Temple's inequality for the quantum Blume–Capel model on a triangle

The bonds ⟨ij⟩ are 1–2, 1–3, 2–3. For spins 1, H = Σ J SᵢᶻSⱼᶻ + Σ D (Sᵢᶻ)² − Σ h Sᵢˣ. Enclose the lowest eigenvalue E₀ for
  (a) J = −1; D = 3; h = 4
  (b) J = 2; D = −1; h = 2

Bounds on energies and overlaps are rounded outwards (lower ones down, upper ones up). Percentages come from the rounded numbers as printed.

(a) To avoid roots, write each coefficient as ψ times √2 for every site with Sᶻ = 0. No off-diagonal element is positive, so by Perron–Frobenius some ground state is nonnegative and has every symmetry. Up to the site permutations (1 2 3) and (1 2), and flipping all spins, the amplitudes (with their weights) are ψ₁ on ↑↑↑ (2), ψ₂ on ↑↑0 (12), ψ₃ on ↑↑↓ (6), ψ₄ on ↑00 (24), ψ₅ on ↑0↓ (12), ψ₆ on 000 (8). The weight w counts the configurations that share an amplitude, times 2 for each site with Sᶻ = 0. H is symmetric for the squared norm Σ wψ², and ⟨H⟩ = Σ wψ(Hψ)/Σ wψ². On the amplitudes, H acts as
  (Hψ)₁ = 6ψ₁ − 12ψ₂
  (Hψ)₂ = −2ψ₁ + 5ψ₂ − 2ψ₃ − 8ψ₄
  (Hψ)₃ = −4ψ₂ + 10ψ₃ − 8ψ₅
  (Hψ)₄ = −4ψ₂ + 3ψ₄ − 4ψ₅ − 4ψ₆
  (Hψ)₅ = −4ψ₃ − 8ψ₄ + 7ψ₅
  (Hψ)₆ = −12ψ₄

Delete row and column 4. What is left maps (4, 2, 2, 1, 1) to (0, −2, 4, −1, 0), so none of its levels is below the smallest entry-by-entry ratio of the second vector to the first (Barta). By interlacing, the second level of these equations is at least β = −1. Then ⟨(H − E₀)(H − β)⟩ ≥ 0 gives E₀ ≥ ⟨H⟩ − σ²/(β − ⟨H⟩), for a state of variance σ² with ⟨H⟩ < β (Temple), while E₀ ≤ ⟨H⟩.

ψ = (2, 2, 1, 3, 2, 4) has Hψ = (−12, −20, −14, −23, −14, −36), and
  ⟨ψ|ψ⟩ = 8 + 48 + 6 + 216 + 48 + 128 = 454
  ⟨ψ|Hψ⟩ = −48 − 480 − 84 − 1656 − 336 − 1152 = −3756
  ⟨Hψ|Hψ⟩ = 288 + 4800 + 1176 + 12696 + 2352 + 10368 = 31680
So ⟨H⟩ = −3756/454 = −1878/227 ≤ −8.2731 and σ² = 31680/454 − (3756/454)² ≈ 1.3351. In terms of the three sums, Temple's bound is (β⟨ψ|Hψ⟩ − ⟨Hψ|Hψ⟩)/(β⟨ψ|ψ⟩ − ⟨ψ|Hψ⟩), so E₀ ≥ [3756 − 31680]/[−454 + 3756] = −1074/127 ≥ −8.4567.

ψ = (6, 7, 4, 9, 6, 13) has Hψ = (−48, −57, −36, −77, −46, −108), and
  ⟨ψ|ψ⟩ = 72 + 588 + 96 + 1944 + 432 + 1352 = 4484
  ⟨ψ|Hψ⟩ = −576 − 4788 − 864 − 16632 − 3312 − 11232 = −37404
  ⟨Hψ|Hψ⟩ = 4608 + 38988 + 7776 + 142296 + 25392 + 93312 = 312372
So ⟨H⟩ = −37404/4484 = −9351/1121 ≤ −8.3416 and σ² = 312372/4484 − (37404/4484)² ≈ 0.0804. Then E₀ ≥ [37404 − 312372]/[−4484 + 37404] ≥ −8.3527. This state's squared overlap with the ground state is at least (β − ⟨H⟩)/(β − E₀) (Eckart), and so by the lower bound at least 0.998.

Hence −8.3527 ≤ E₀ ≤ −8.3416, a gap of 0.13% of the trial energy's depth below the best unsymmetrized configuration (at 0). Numerically (uncertified) E₀ ≈ −8.3454, so the lower bound has 66% of the slack.

(b) Now
  (Hψ)₁ = 3ψ₁ − 6ψ₂
  (Hψ)₂ = −ψ₁ − ψ₃ − 4ψ₄
  (Hψ)₃ = −2ψ₂ − 5ψ₃ − 4ψ₅
  (Hψ)₄ = −2ψ₂ − ψ₄ − 2ψ₅ − 2ψ₆
  (Hψ)₅ = −2ψ₃ − 4ψ₄ − 4ψ₅
  (Hψ)₆ = −6ψ₄

Delete row and column 5. What is left maps (2, 3, 5, 2, 2) to (−12, −15, −31, −12, −12), so β = −31/5.

ψ = (0, 1, 3, 1, 2, 1) has Hψ = (−6, −7, −25, −9, −18, −6), and
  ⟨ψ|ψ⟩ = 12 + 54 + 24 + 48 + 8 = 146
  ⟨ψ|Hψ⟩ = −84 − 450 − 216 − 432 − 48 = −1230
  ⟨Hψ|Hψ⟩ = 72 + 588 + 3750 + 1944 + 3888 + 288 = 10530
So ⟨H⟩ = −1230/146 = −615/73 ≤ −8.4246 and σ² = 10530/146 − (1230/146)² ≈ 1.1484. Then E₀ ≥ [−(31/5)·(−1230) − 10530]/[−(31/5)·146 + 1230] = −1815/203 ≥ −8.9409.

ψ = (2, 4, 15, 5, 11, 4) has Hψ = (−18, −37, −127, −43, −94, −30), and
  ⟨ψ|ψ⟩ = 8 + 192 + 1350 + 600 + 1452 + 128 = 3730
  ⟨ψ|Hψ⟩ = −72 − 1776 − 11430 − 5160 − 12408 − 960 = −31806
  ⟨Hψ|Hψ⟩ = 648 + 16428 + 96774 + 44376 + 106032 + 7200 = 271458
So ⟨H⟩ = −31806/3730 ≤ −8.5270 and σ² = 271458/3730 − (31806/3730)² ≈ 0.0659. Then E₀ ≥ [−(31/5)·(−31806) − 271458]/[−(31/5)·3730 + 31806] ≥ −8.5554. This state's squared overlap with the ground state is at least 0.987.

Hence −8.5554 ≤ E₀ ≤ −8.5270, a gap of 0.81% of the trial energy's depth below the best unsymmetrized configuration (at −5). Numerically E₀ ≈ −8.5349, so the lower bound has 72% of the slack.